Bounds on LiH₅⁶⁺ (centred pentagon, R = 1.5 bohr) carried over from other molecules

Two electrons move in the continuum around fixed nuclei: H(1), H(2), H(3), H(4) and H(5) go round a regular pentagon, at a distance R from Li at its centre, where R = 1.5. In atomic units Ĥ = h₁ + h₂ + 1/r₁₂, with h = −∇²/2 − 3/r_Li − 1/r_H(1) − 1/r_H(2) − 1/r_H(3) − 1/r_H(4) − 1/r_H(5). Energies omit the nuclear repulsion, 5·3/1.5 + 5·1/1.7633 + 5·1/2.8532 ≈ 14.588. The point group is D5h, with Li at (0, 0, 0) and H(1) at (1.50, 0, 0) and the others placed by symmetry. How well do certified results for other charges and sizes bound the energy E of its lowest singlet and triplet, with no new integral?

Bounds are rounded outwards (lower ones down, upper ones up), with L/κ and its weighted sum rounded down and the cost of missing charge up. Percentages come from the printed numbers.

Let another molecule have the certified lower bound L, and fit on some of these centres when enlarged κ times. Scaling gives κT − ΣZ/r + 1/r₁₂ ≥ L/κ with its charges Z, where T is the kinetic energy. Averaging over equivalent placings shares those charges out. From a library of solved molecules of comparable charge and size, a linear program picks some, with weights w that use no more repulsion than Ĥ has (Σw ≤ 1), and leave a share t = 1 − Σwκ ≥ 0 of T. If charges totalling z are missing once w is rounded down, they and tT are bounded like a hydrogenic atom, which costs z²/t for singlets and 5z²/(8t) for triplets. Then E is at least Σ wL/κ less that cost. Each row names a molecule, its charges and the centres that it is put on, and κ is the first two centres' distance here over that in the molecule (rounded up if irrational).

singlets of diatomics | L | κ | Z at Li | Z at H(1) | L/κ | w
Li₂⁴⁺ (3, 3) on Li, H(1) | −11.539 | 1.5/2 = 0.75 | 3 | 0.6 | −15.386 | 0.545
B₂⁸⁺ (5, 5) on Li, H(1) | −32.327 | 1.5/1.25 = 1.2 | 5 | 1 | −26.940 | 0.164
B₂⁸⁺ (5, 5) on H(1), H(3) | −29.508 | 2.85317/2 ≈ 1.42659 | 0 | 2 | −20.685 | 0.2
C₂¹⁰⁺ (6, 6) on Li, H(1) | −44.857 | 1.5/1.25 = 1.2 | 6 | 1.2 | −37.381 | 0.09
weighted sum |  | 0.998868 | 2.995 | 0.999 | −20.3049 | 0.999

With z = 0.005 + 5·0.001 and t = 0.001132, E ≥ −20.3049 − 0.0884 = −20.3933.

singlets of up to five centres | L | κ | Z at Li | Z at H(1) | L/κ | w
B₂⁸⁺ (5, 5) on Li, H(1) | −32.327 | 1.5/1.25 = 1.2 | 5 | 1 | −26.940 | 0.45
B₂⁸⁺ (5, 5) on Li, H(1) | −34.558 | 1.5/1 = 1.5 | 5 | 1 | −23.039 | 0.149
H₅³⁺ (1, 1, 1, 1, 1) on H(1), H(2), H(3), H(4), H(5) | −3.217 | 1.763356/3 ≈ 0.58779 | 0 | 1 | −5.474 | 0.4
weighted sum |  | 0.998616 | 2.995 | 0.999 | −17.7455 | 0.999

With z = 0.005 + 5·0.001 and t = 0.001384, E ≥ −17.7455 − 0.0723 = −17.8178.

singlets of up to six centres | L | κ | Z at Li | Z at H(1) | L/κ | w
BLi⁶⁺ (5, 3) on Li, H(1) | −28.180 | 1.5/1 = 1.5 | 5 | 0.6 | −18.787 | 0.019
NC¹¹⁺ (7, 6) on Li, H(1) | −56.939 | 1.5/1 = 1.5 | 7 | 1.2 | −37.960 | 0.039
HeH₅⁵⁺ (2, 1, 1, 1, 1, 1) on Li, H(1), H(2), H(3), H(4), H(5) | −7.919 | 1.5/2 = 0.75 | 2 | 1 | −10.559 | 0.941
weighted sum |  | 0.79275 | 2.25 | 0.9992 | −11.7735 | 0.999

With z = 0.75 + 5·0.0008 and t = 0.20725, E ≥ −11.7735 − 2.7432 = −14.5167. From above, the library's best singlet trial function for this shape, that of HeH₅⁵⁺ (2, 1, 1, 1, 1, 1) on Li, H(1), H(2), H(3), H(4), H(5), with κ = 0.75, has T ≤ 2.967, 1/r₁₂ ≤ 0.953 and Σ1/r ≥ 3.381 at Li and 1.014 at H(1)/H(2)/H(3)/H(4)/H(5), so E ≤ 2.967/0.75² + (0.953 − 3·3.381 − 5·1.014)/0.75 ≤ −13.738.

triplets of diatomics | L | κ | Z at Li | Z at H(1) | L/κ | w
Li₂⁴⁺ (3, 3) on Li, H(1) | −11.508 | 1.5/2 = 0.75 | 3 | 0.6 | −15.344 | 0.438
BBe⁷⁺ (5, 4) on Li, H(1) | −25.865 | 1.5/1.5 = 1 | 5 | 0.8 | −25.865 | 0.308
B₂⁸⁺ (5, 5) on H(1), H(3) | −29.508 | 2.85317/2 ≈ 1.42659 | 0 | 2 | −20.685 | 0.232
NC¹¹⁺ (7, 6) on Li, H(1) | −54.574 | 1.5/1 = 1.5 | 7 | 1.2 | −36.383 | 0.02
weighted sum |  | 0.99746888 | 2.994 | 0.9972 | −20.2137 | 0.998

With z = 0.006 + 5·0.0028 and t = 0.00253112, E ≥ −20.2137 − 0.0988 = −20.3125.

triplets of up to five centres | L | κ | Z at Li | Z at H(1) | L/κ | w
BHe⁵⁺ (5, 2) on Li, H(1) | −19.284 | 1.5/1.25 = 1.2 | 5 | 0.4 | −16.070 | 0.13
OB¹¹⁺ (8, 5) on Li, H(1) | −56.676 | 1.5/1 = 1.5 | 8 | 1 | −37.784 | 0.293
H₅³⁺ (1, 1, 1, 1, 1) on H(1), H(2), H(3), H(4), H(5) | −3.121 | 1.763356/3 ≈ 0.58779 | 0 | 1 | −5.310 | 0.497
He₅⁸⁺ (2, 2, 2, 2, 2) on H(1), H(2), H(3), H(4), H(5) | −14.732 | 1.763356/1.25 ≈ 1.41069 | 0 | 2 | −10.444 | 0.078
weighted sum |  | 0.99766545 | 2.994 | 0.998 | −16.6136 | 0.998

With z = 0.006 + 5·0.002 and t = 0.00233455, E ≥ −16.6136 − 0.0686 = −16.6822.

triplets of up to six centres | L | κ | Z at Li | Z at H(1) | L/κ | w
HeH₅⁵⁺ (2, 1, 1, 1, 1, 1) on Li, H(1), H(2), H(3), H(4), H(5) | −6.976 | 1.5/2 = 0.75 | 2 | 1 | −9.302 | 1
weighted sum |  | 0.75 | 2 | 1 | −9.3020 | 1

With z = 1 and t = 0.25, E ≥ −9.3020 − 2.5000 = −11.8020. From above, the library's best triplet trial function for this shape, that of HeH₅⁵⁺ (2, 1, 1, 1, 1, 1) on Li, H(1), H(2), H(3), H(4), H(5), with κ = 0.75, has T ≤ 2.785, 1/r₁₂ ≤ 0.516 and Σ1/r ≥ 2.518 at Li and 1.047 at H(1)/H(2)/H(3)/H(4)/H(5), so E ≤ 2.785/0.75² + (0.516 − 3·2.518 − 5·1.047)/0.75 ≤ −11.412.

Solving this system directly shows the losses. In brackets is each bound's distance from the direct upper bound, relative to the ionization energy (the ion's ground energy, from a separate trial function, less this level's upper bound: −7.837 + 13.954 = 6.117 for ¹A₁′, −7.837 + 11.524 = 3.687 for ³E₁′):

spin | direct enclosure | direct, without electron repulsion | carried lower bounds | carried upper bound
singlet | [−13.954708, −13.954585] | −15.680 (28%) | −20.3933 (105%), −17.8178 (63%), −14.5167 (9.2%) | −13.738 (3.5%)
triplet | [−11.52522, −11.52410] | −12.293 (21%) | −20.3125 (238%), −16.6822 (140%), −11.8020 (7.5%) | −11.412 (3.0%)

The carried bounds alone put the triplet at least 1.9360 above the singlet.